One electron on the bare nuclei of C₃H₄N₂O₃ (SMILES NC(=O)/C=C\[N+](=O)[O-])

The 12 nuclei of C₃H₄N₂O₃ are fixed by this idealized Z-matrix, in bohr and degrees:
N1
C2 N1 2.55
O3 C2 2.3 N1 121
C4 C2 2.8 N1 120 O3 180
C5 C4 2.5 C2 135 N1 −15
N6 C5 2.7 C4 125 C2 0
O7 N6 2.35 C5 116 C4 −145
O8 N6 2.35 C5 119 C4 40
H9 N1 1.9 C2 118 O3 0
H10 N1 1.9 C2 124 O3 170
H11 C4 2.05 C2 109 N1 170
H12 C5 2.05 C4 125 C2 −175
One nonrelativistic electron in ℝ³ has H = −½Δ − Σ Zᵢ/rᵢ in atomic units. We enclose the deepest levels of this ion, C₃H₄N₂O₃⁵⁹⁺.

Bounds are rounded outwards (lower ones down, upper ones up). Percentages come from the printed numbers.

Near a nucleus Z, the other 11 attract by Φ + U₁ + U₂ + …, where the multipole Uₗ has the angular mean square (Mₗrˡ)²/(2l+1), so M₁ is the field. Its 1s level should be near e = −Z²/2 − Φ. Distances are shown rounded, but all sums use them unrounded.
N1: Φ = 6/2.55 + 8/4.22 + 6/4.63 + 6/5.88 + 7/5.87 + 8/7.99 + 8/4.86 + 2×1/1.9 + 1/6.29 + 1/7.92 ≈ 11.741, so e ≈ −36.241. The fields, 0.92 from C2, 0.45 from O3, 0.34 from O8, 0.28 from C4 and 7 more, combine to M₁ = 1.56; M₂ = 0.510 and M₃ = 0.241.
C2: Φ = 7/2.55 + 8/2.3 + 6/2.8 + 6/4.90 + 7/6.03 + 8/8.13 + 8/5.92 + 1/3.83 + 1/3.94 + 1/3.97 + 1/6.73 ≈ 14.001, so e ≈ −32.001. The fields, 1.5 from O3, 1.1 from N1, 0.77 from C4, 0.25 from C5 and 7 more, combine to M₁ = 0.222; M₂ = 0.834 and M₃ = 0.440.
O3: Φ = 7/4.22 + 6/2.3 + 6/4.40 + 6/6.81 + 7/8.25 + 8/10.2 + 8/8.22 + 1/4.64 + 1/5.96 + 1/4.60 + 1/8.41 ≈ 9.834, so e ≈ −41.834. The fields, 1.1 from C2, 0.39 from N1, 0.31 from C4, 0.13 from C5 and 7 more, combine to M₁ = 2.22; M₂ = 0.637 and M₃ = 0.228.
C4: Φ = 7/4.63 + 6/2.8 + 8/4.40 + 6/2.5 + 7/4.61 + 8/6.51 + 8/5.46 + 1/6.35 + 1/5.10 + 1/2.05 + 1/4.04 ≈ 13.172, so e ≈ −31.172. The fields, 0.96 from C5, 0.77 from C2, 0.41 from O3, 0.33 from N6 and 7 more, combine to M₁ = 1.32; M₂ = 0.657 and M₃ = 0.239.
C5: Φ = 7/5.88 + 6/4.90 + 8/6.81 + 6/2.5 + 7/2.7 + 8/4.29 + 8/4.35 + 1/7.77 + 1/5.54 + 1/3.86 + 1/2.05 ≈ 13.342, so e ≈ −31.342. The fields, 0.96 from N6, 0.96 from C4, 0.44 from O7, 0.42 from O8 and 7 more, combine to M₁ = 1.55; M₂ = 0.653 and M₃ = 0.284.
N6: Φ = 7/5.87 + 6/6.03 + 8/8.25 + 6/4.61 + 6/2.7 + 2×8/2.35 + 1/7.67 + 1/4.79 + 1/6.39 + 1/3.91 ≈ 14.240, so e ≈ −38.740. The fields, 1.4 from O7, 1.4 from O8, 0.82 from C5, 0.28 from C4 and 7 more, combine to M₁ = 0.490; M₂ = 0.881 and M₃ = 0.507.
O7: Φ = 7/7.99 + 6/8.13 + 8/10.2 + 6/6.51 + 6/4.29 + 7/2.35 + 8/4.16 + 1/9.70 + 1/6.88 + 1/8.04 + 1/4.56 ≈ 10.208, so e ≈ −42.208. The fields, 1.3 from N6, 0.46 from O8, 0.33 from C5, 0.14 from C4 and 7 more, combine to M₁ = 2.39; M₂ = 0.697 and M₃ = 0.247.
O8: Φ = 7/4.86 + 6/5.92 + 8/8.22 + 6/5.46 + 6/4.35 + 7/2.35 + 8/4.16 + 1/6.43 + 1/3.22 + 1/7.44 + 1/5.91 ≈ 11.574, so e ≈ −43.574. The fields, 1.3 from N6, 0.46 from O7, 0.32 from C5, 0.30 from N1 and 7 more, combine to M₁ = 2.16; M₂ = 0.623 and M₃ = 0.251.

Cutting space into disjoint balls and their exterior, with Neumann conditions, lowers every level. For a nucleus alone in a ball of radius d, the slopes of hydrogen's regular s and p solutions at Zd give floors, in units of Z²: O (d = 0.7) has its first two levels above −0.503×64 and −0.181×64; N (d = 0.8) has its first two levels above −0.503×49 and −0.181×49; C (d = 0.9) has its first two levels above −0.504×36 and −0.183×36; H (d = 0.5) has no level under −3.056. In N6's ball the others attract by at most Σ Z/(distance − 0.8) ≈ 7/5.07 + 6/5.23 + 8/7.45 + 6/3.81 + 6/1.9 + 2×8/1.55 + 1/6.87 + 1/3.99 + 1/5.59 + 1/3.11, which rounds up to 19.6. The exterior's potential is harmonic, so it is lowest on some ball's surface. For each ball, here are that attraction, the floors under its first two levels, and the floor under the potential on its surface.
ball | others | first | second | surface
N1 | 15.2 | −39.9 | −24.1 | −24.0
C2 | 19.9 | −38.1 | −26.5 | −26.6
O3 | 12.1 | −44.3 | −23.7 | −23.6
C4 | 17.8 | −36.0 | −24.4 | −24.5
C5 | 18.2 | −36.4 | −24.8 | −24.9
N6 | 19.6 | −44.3 | −28.5 | −28.4
O7 | 12.6 | −44.8 | −24.2 | −24.1
O8 | 14.3 | −46.5 | −25.9 | −25.8
H10 (the worst H) | 17.2 | −20.3 | – | −19.2
So at most 8 levels lie under ρ = −28.5, set by N6's second level, and the ground energy is at least −46.5, against −1800 for the united atom.

With that count, Temple's lower bound lies about σ²/(−28.5 − e) under the energy of a trial function with variance σ². A plain 1s has σ² ≈ M₁²/Z² + 9M₂²/2Z⁴ + 45M₃²/Z⁶. The factor 1 + Σ Uₗ(1/(lZ²) + r/((l+1)Z)), over l ≤ L, cancels those multipoles and gains about 9M₁²/4Z⁴ + 15M₂²/2Z⁶ + 525M₃²/8Z⁸.
N1: σ² ≈ 1.56²/49 + 0.510²/534 + 0.241²/2614 ≈ 0.050, and with every remainder bounded it is at most 0.051, costing 0.051/7.74 = 0.0066. Polarizing gains 0.0023 + 1.7×10⁻⁵ + 6.6×10⁻⁷, and leaves σ² ≤ 0.00069, 7.7×10⁻⁵, 4.8×10⁻⁵ for L = 1, 2, 3.
C2: σ² ≈ 0.222²/36 + 0.834²/288 + 0.440²/1037 ≈ 0.0040, and with every remainder bounded it is at most 0.0042, costing 0.0042/3.50 = 0.0012. Polarizing gains 8.6×10⁻⁵ + 0.00011 + 7.6×10⁻⁶, and leaves σ² ≤ 0.0028, 0.00025, 2.7×10⁻⁵ for L = 1, 2, 3.
O3: σ² ≈ 2.22²/64 + 0.637²/910 + 0.228²/5825 ≈ 0.077, and with every remainder bounded it is at most 0.078, costing 0.078/13.3 = 0.0059. Polarizing gains 0.0027 + 1.2×10⁻⁵ + 2.0×10⁻⁷, and leaves σ² ≤ 0.00072, 7.3×10⁻⁵, 5.9×10⁻⁵ for L = 1, 2, 3.
C4: σ² ≈ 1.32²/36 + 0.657²/288 + 0.239²/1037 ≈ 0.050, and with every remainder bounded it is at most 0.051, costing 0.051/2.67 = 0.019. Polarizing gains 0.0030 + 6.9×10⁻⁵ + 2.2×10⁻⁶, and leaves σ² ≤ 0.0018, 0.00018, 9.2×10⁻⁵ for L = 1, 2, 3.
C5: σ² ≈ 1.55²/36 + 0.653²/288 + 0.284²/1037 ≈ 0.068, and with every remainder bounded it is at most 0.069, costing 0.069/2.84 = 0.024. Polarizing gains 0.0042 + 6.9×10⁻⁵ + 3.2×10⁻⁶, and leaves σ² ≤ 0.0019, 0.00028, 0.00017 for L = 1, 2, 3.
N6: σ² ≈ 0.490²/49 + 0.881²/534 + 0.507²/2614 ≈ 0.0065, and with every remainder bounded it is at most 0.0066, costing 0.0066/10.2 = 0.00065. Polarizing gains 0.00023 + 4.9×10⁻⁵ + 2.9×10⁻⁶, and leaves σ² ≤ 0.0017, 0.00012, 7.1×10⁻⁶ for L = 1, 2, 3.
O7: σ² ≈ 2.39²/64 + 0.697²/910 + 0.247²/5825 ≈ 0.090, and with every remainder bounded it is at most 0.090, costing 0.090/13.7 = 0.0066. Polarizing gains 0.0031 + 1.4×10⁻⁵ + 2.4×10⁻⁷, and leaves σ² ≤ 0.00089, 9.6×10⁻⁵, 7.9×10⁻⁵ for L = 1, 2, 3.
O8: σ² ≈ 2.16²/64 + 0.623²/910 + 0.251²/5825 ≈ 0.073, and with every remainder bounded it is at most 0.074, costing 0.074/15.1 = 0.0049. Polarizing gains 0.0026 + 1.1×10⁻⁵ + 2.5×10⁻⁷, and leaves σ² ≤ 0.00064, 6.9×10⁻⁵, 5.3×10⁻⁵ for L = 1, 2, 3.

Lehmann's method treats the 8 functions together: if (H−λ)(H−ρ) is negative on the span of m of them, m levels lie between λ and ρ. Terms between sites are bounded by Cauchy–Schwarz. This and Ritz's upper bounds take 1.3 s of interval arithmetic. The table has each level's enclosure without polarization, its widths before rounding as L grows, and the best enclosure.
level | near | L=0 | widths at L=1, 2, 3 | best | width/Φ
1 | O8 | [−43.5788, −43.5738] | 4×10⁻⁵, 4×10⁻⁶, 3×10⁻⁶ | [−43.576442, −43.576438] | 3×10⁻⁵%
2 | O7 | [−42.2149, −42.2083] | 6×10⁻⁵, 6×10⁻⁶, 5×10⁻⁶ | [−42.211476, −42.211470] | 6×10⁻⁵%
3 | O3 | [−41.8401, −41.8342] | 5×10⁻⁵, 5×10⁻⁶, 4×10⁻⁶ | [−41.836935, −41.836930] | 5×10⁻⁵%
4 | N6 | [−38.74041, −38.73976] | 0.0002, 1×10⁻⁵, 8×10⁻⁷ | [−38.7400411, −38.7400402] | 6×10⁻⁶%
5 | N1 | [−36.2478, −36.2411] | 9×10⁻⁵, 9×10⁻⁶, 6×10⁻⁶ | [−36.243487, −36.243480] | 6×10⁻⁵%
6 | C2 | [−32.0025, −32.0012] | 0.0008, 7×10⁻⁵, 1×10⁻⁵ | [−32.001450, −32.001439] | 8×10⁻⁵%
7 | C5 | [−31.367, −31.342] | 0.0007, 0.0001, 7×10⁻⁵ | [−31.34657, −31.34649] | 0.0006%
8 | C4 | [−31.191, −31.171] | 0.0006, 7×10⁻⁵, 4×10⁻⁵ | [−31.17469, −31.17464] | 0.0004%

The O levels spread over at least 1.73, from O8 up to O3. The N levels spread over at least 2.49, from N6 up to N1. The C levels spread over at least 0.826, from C2 up to C4. To more digits C5's e is in [−31.3422356, −31.3422355], so level 7 lies between 0.00425 and 0.00434 below it. The balls' −46.5 was 6.7% too low.